Ground-state bootstrap of two planar rotors with chiral coupling

The angles φⱼ have period 2π, and nⱼ = −i ∂/∂φⱼ has no cut-off. H = n₁² + 2n₂² + V, with
  V = 2 cos 2φ₁ + 4 sin(φ₁ − φ₂) + 2 cos 2φ₂.
Bound the ground energy E₀ on both sides.

Bounds are rounded outwards (lower ones down, upper ones up). Gaps and growth factors come from the printed numbers.

The ground state is invariant under (φ₁, φ₂) → (−φ₁, −φ₂ + π) and (φ₁, φ₂) → (φ₁ + π, φ₂ + π). For an angle θ, write i[H, θ] = 2κm with [θ, m] = i, and V′ = i[m, V]. The stationarity of m sin tθ is the recursion 2κt⟨m cos tθ m⟩ = ⟨V′ sin tθ⟩ − ½κt³⟨cos tθ⟩. For instance, at t = 1:
  θ = 2φ₁: κ = 4, m = 0.5n₁, V′ = −2 sin 2φ₁ + 2 cos(φ₁ − φ₂)
    ⟨m cos θ m⟩ = −0.125 − 0.25⟨cos 2φ₁⟩ + 0.125⟨sin(φ₁ + φ₂)⟩ + 0.125⟨cos 4φ₁⟩ + 0.125⟨sin(3φ₁ − φ₂)⟩
  θ = φ₁ − φ₂: κ = 3, m = (n₁ − 2n₂)/3, V′ = (−4 sin 2φ₁ + 12 cos(φ₁ − φ₂) + 8 sin 2φ₂)/3
    ⟨m cos θ m⟩ = (−12⟨cos(φ₁ + φ₂)⟩ − 9⟨cos(φ₁ − φ₂)⟩ + 4⟨cos(3φ₁ − φ₂)⟩ + 12⟨sin(2φ₁ − 2φ₂)⟩ + 8⟨cos(φ₁ − 3φ₂)⟩)/36
  θ = 2φ₂: κ = 8, m = 0.5n₂, V′ = −2 cos(φ₁ − φ₂) − 2 sin 2φ₂
    ⟨m cos θ m⟩ = (−1 − ⟨sin(φ₁ + φ₂)⟩ − 4⟨cos 2φ₂⟩ + ⟨sin(φ₁ − 3φ₂)⟩ + ⟨cos 4φ₂⟩)/16

For a real periodic F, H is the local energy ε = (H exp F)/exp F plus a positive form in the operators ∂ⱼ − ∂ⱼF. Take
  F = −0.31 cos 2φ₁ − 0.64 sin(φ₁ − φ₂) − 0.17 cos 2φ₂
  ∂₁F = 0.62 sin 2φ₁ − 0.64 cos(φ₁ − φ₂)
  ∂₂F = 0.64 cos(φ₁ − φ₂) + 0.34 sin 2φ₂
  ε = −0.9222 + 0.76 cos 2φ₁ − 0.0384 sin(φ₁ + φ₂) + 2.08 sin(φ₁ − φ₂) + 0.64 cos 2φ₂ + 0.1922 cos 4φ₁ + 0.3968 sin(3φ₁ − φ₂) − 0.6144 cos(2φ₁ − 2φ₂) + 0.4352 sin(φ₁ − 3φ₂) + 0.1156 cos 4φ₂
A sum of squares proves ε ≥ −2.74, so E₀ ≥ −2.74.

At level L, an operator O combines products of up to L of V's exponentials, and of up to L − 1 with one nⱼ. Every state has ⟨O†O⟩ ≥ 0, and the ground state is stationary and has ⟨O†[H, O]⟩ ≥ 0 too. The least and greatest ⟨H⟩ that they allow bound E₀, by exactly checked semidefinite duals. The gap is from the lower bound to the best trial energy, relative to the energy gained from V, −E₀ ≈ 2.23.

L | operators | lower, from ⟨O†O⟩ alone | lower | upper | gap | seconds
1 | 9 | −2.72 | −2.52 | none | 0.13 | 0.06
2 | 35 | −2.270 | −2.2349 | −0.30 | 0.0023 | 0.4
3 | 85 | −2.2350 | −2.2297580 | −1.43 | 2.2×10⁻⁶ | 6

Trial states give E₀ ≤ −1.67 (a product state) and E₀ ≤ −2.2297530 (all |nⱼ| ≤ 15). The bootstrap's upper bound can't pass about −2.06, the ground energy with n shifted by (0, 0.5), whose commutators are the same. With constraints left out at level 2:

restriction | lower | distance from the best trial energy grows by
no exponential multiplies an nⱼ | −2.303 | ×14
only multiples of one term's angle | −2.251 | ×4.1
⟨O†[H, O]⟩ ≥ 0 only at level 1, stationarity kept | −2.265 | ×6.8
no new operator uses φ₁ − φ₂ | −2.296 | ×13
no new operator uses 2φ₂ | −2.269 | ×7.6

The constraints bound other means too. The last two columns are uncertified.

mean of | certified at level 2, with ⟨H⟩ ≤ the trial energy | an optimum of ⟨O†O⟩ ≥ 0 at level 1 | product state
sin(φ₁ − φ₂) | [−0.638, −0.611] | −0.63 | −0.49
cos 2φ₁ | [−0.347, −0.298] | −0.39 | −0.58
cos 2φ₂ | [−0.137, −0.109] | −0.20 | 0.038
n₁² | [0.481, 0.550] | 0.44 | 0.89
n₁n₂ | [−0.283, −0.251] | −0.20 | 0 within 10⁻⁴
n₂² | [0.305, 0.342] | 0.27 | 0.24

Second-order perturbation theory gives −3.42, which is provably too low. The harmonic approximation min V + ½Σω, with min V ≈ −5.657 and ω ≈ 3.71, 6.09, gives −0.757, which is provably too high.